Bounds on the charge gap of 1,4-naphthoquinone in the Pariser–Parr–Pople model

The molecule is C₁₀H₆O₂, with the SMILES O=C1C=CC(=O)c2ccccc21. Its 12 heavy atoms, numbered in that order, have one π orbital each, and the 13 bonds are 1–2–3–4–5–6, 7–8–9–10–11–12, 2–12, 5–7 and 7–12. The Hamiltonian is H = −t Σ hᵢⱼ + Σ εᵢnᵢ + U Σ nᵢ↑nᵢ↓ + Σ Vᵢⱼ(nᵢ − 1)(nⱼ − 1), where hᵢⱼ = Σσ (c†ᵢσ cⱼσ + h.c.) hops along a bond. Here t = 2.4 eV and U = 8 eV. The site energy εᵢ is −4 eV on oxygens 1 and 6, and 0 elsewhere. The geometry is idealized as flat, with bonds of 1.4 Å, regular rings and radial bonds from the rings. The last sum has each pair of atoms once. At r Å apart, Vᵢⱼ is the screened form U/(2√(1 + 0.6117r²)) rounded to 0.01 eV, which at the shortest distances gives 2.70 eV at 1.40 Å, 1.87 eV at 2.42 Å and 1.66 eV at 2.80 Å.

E(N) is the lowest energy of this finite lattice model with N π electrons and any spin. We bound Δ = E(13) + E(11) − 2E(12), the model's ionization energy less its electron affinity.

Bounds are rounded outwards (lower ones down, upper ones up). Differences and percentages come from the printed numbers.

The Hückel levels are −6.2471, −5.4817, −4.5918, −3.1743, −2.6026, −2.4000, −0.7446, 1.7864, 2.4000, 3.4268, 3.9826 and 5.6464 eV, so 12 free electrons close a shell below a gap of 1.6554 eV. Atom by atom, the frontier orbitals are (0, 0, 0.41, 0.41, 0, 0, −0.41, 0, 0.41, 0.41, 0, −0.41) at −2.4000 eV and (0.31, −0.42, −0.32, 0.32, 0.42, −0.31, 0.12, −0.26, −0.20, 0.20, 0.26, −0.12) at −0.7446 eV. The interaction alone is least for occupations such as 111111111110, 111111111111 and 211111111111, with 11, 12 and 13 electrons.

energy | N = 11 | N = 12 | N = 13 | second difference
free electrons | −46.5950 | −48.9950 | −49.7396 | 1.6554
least interaction energy | 0 | 0 | 8 | 8
best determinant found (upper bounds) | −31.817 | −31.300 | −27.222 | 3.561
Lanczos vector (upper bounds) | −33.898 | −33.567 | −29.098 | 4.138

The Lanczos vectors have spins 1/2, 0 and 1/2. To prove Δ > 0, lower bounds on E(11) and E(13) must add up to more than 2×(−33.567) = −67.134 eV. For each N we minimize ⟨H⟩ over moments for which ⟨A†B⟩ is a positive semidefinite matrix and ⟨A†(Σnᵢ − N)⟩ = 0, averaging over the symmetry (1↔6, 2↔5, 3↔4, 7↔12, 8↔11, 9↔10), and verify the dual solution in interval arithmetic. For N = 11 and 13 every multiplet has a member with total Sᶻ = ½, so that is fixed too. Rung 0 draws A and B from 1, cᵢσ, nᵢ, nᵢ↑nᵢ↓, cᵢ↑cᵢ↓ and the spins Sᵢ, and each later rung adds a family, all together with adjoints, spin-rotated images and i ↔ j.

rung | added | most moments | seconds | E(11) ≥ | E(12) ≥ | E(13) ≥ | Δ ≥ | Δ ≤
0 | – | 468 | 0.7 | −45.188 | −45.920 | −40.913 | −18.967 | 28.844
1 | nᵢ↓cᵢ↑ on the 12 atoms | 672 | 1.2 | −37.416 | −36.212 | −31.877 | −2.159 | 9.428
2 | c†ᵢσ cⱼσ′ and cᵢσ cⱼσ′ on the 13 bonds | 1974 | 17 | −36.113 | −35.123 | −30.619 | 0.402 | 7.250
3 | Sᶻᵢcⱼ↑ + S⁻ᵢcⱼ↓ on the 13 bonds | 2744 | 28 | −35.319 | −34.430 | −30.012 | 1.803 | 5.864
4 | nᵢcⱼ↑ on the 13 bonds | 4030 | 80 | −35.125 | −34.249 | −29.817 | 2.192 | 5.502

Rung 2 is the first to prove Δ > 0. By the last, 12 electrons are favoured over both 11 and 13 for every chemical potential between −33.567 + 35.125 = 1.558 and −29.817 + 33.567 = 3.750 eV. From rung 3 on, the interaction provably widens the free gap of 1.6554 eV. The last brackets on the three energies are 1.227, 0.682 and 0.719 eV wide, which makes that on Δ 3.310 eV wide, or 80% of the trial states' |Δ|.

Rung 3 gives these bounds when it is told less about the sector.

rung 3 with | E(11) ≥ | E(12) ≥ | E(13) ≥ | Δ ≥ | Δ ≤
no condition on Sᶻ | −35.448 | −34.430 | −30.148 | 1.538 | 5.864
only ⟨Σnᵢ⟩ = N | −35.448 | −34.430 | −30.148 | 1.538 | 5.864

These are some of the last rung's uncertified moments, with the symmetry-averaged trial states' in brackets.

moment | N = 11 | N = 12 | N = 13
⟨n₁⟩ | 1.144 (1.139) | 1.331 (1.334) | 1.558 (1.572)
⟨n₂⟩ | 0.809 (0.779) | 0.827 (0.796) | 0.905 (0.896)
⟨n₃⟩ | 0.871 (0.893) | 0.946 (0.943) | 1.016 (1.020)
⟨n₇⟩ | 0.916 (0.910) | 0.980 (0.992) | 1.006 (1.004)
⟨n₈⟩ | 0.879 (0.910) | 0.950 (0.959) | 0.994 (0.989)
⟨n₉⟩ | 0.881 (0.869) | 0.966 (0.975) | 1.022 (1.018)
Σ⟨nᵢ↑nᵢ↓⟩ | 1.469 (1.646) | 2.099 (2.212) | 2.785 (2.932)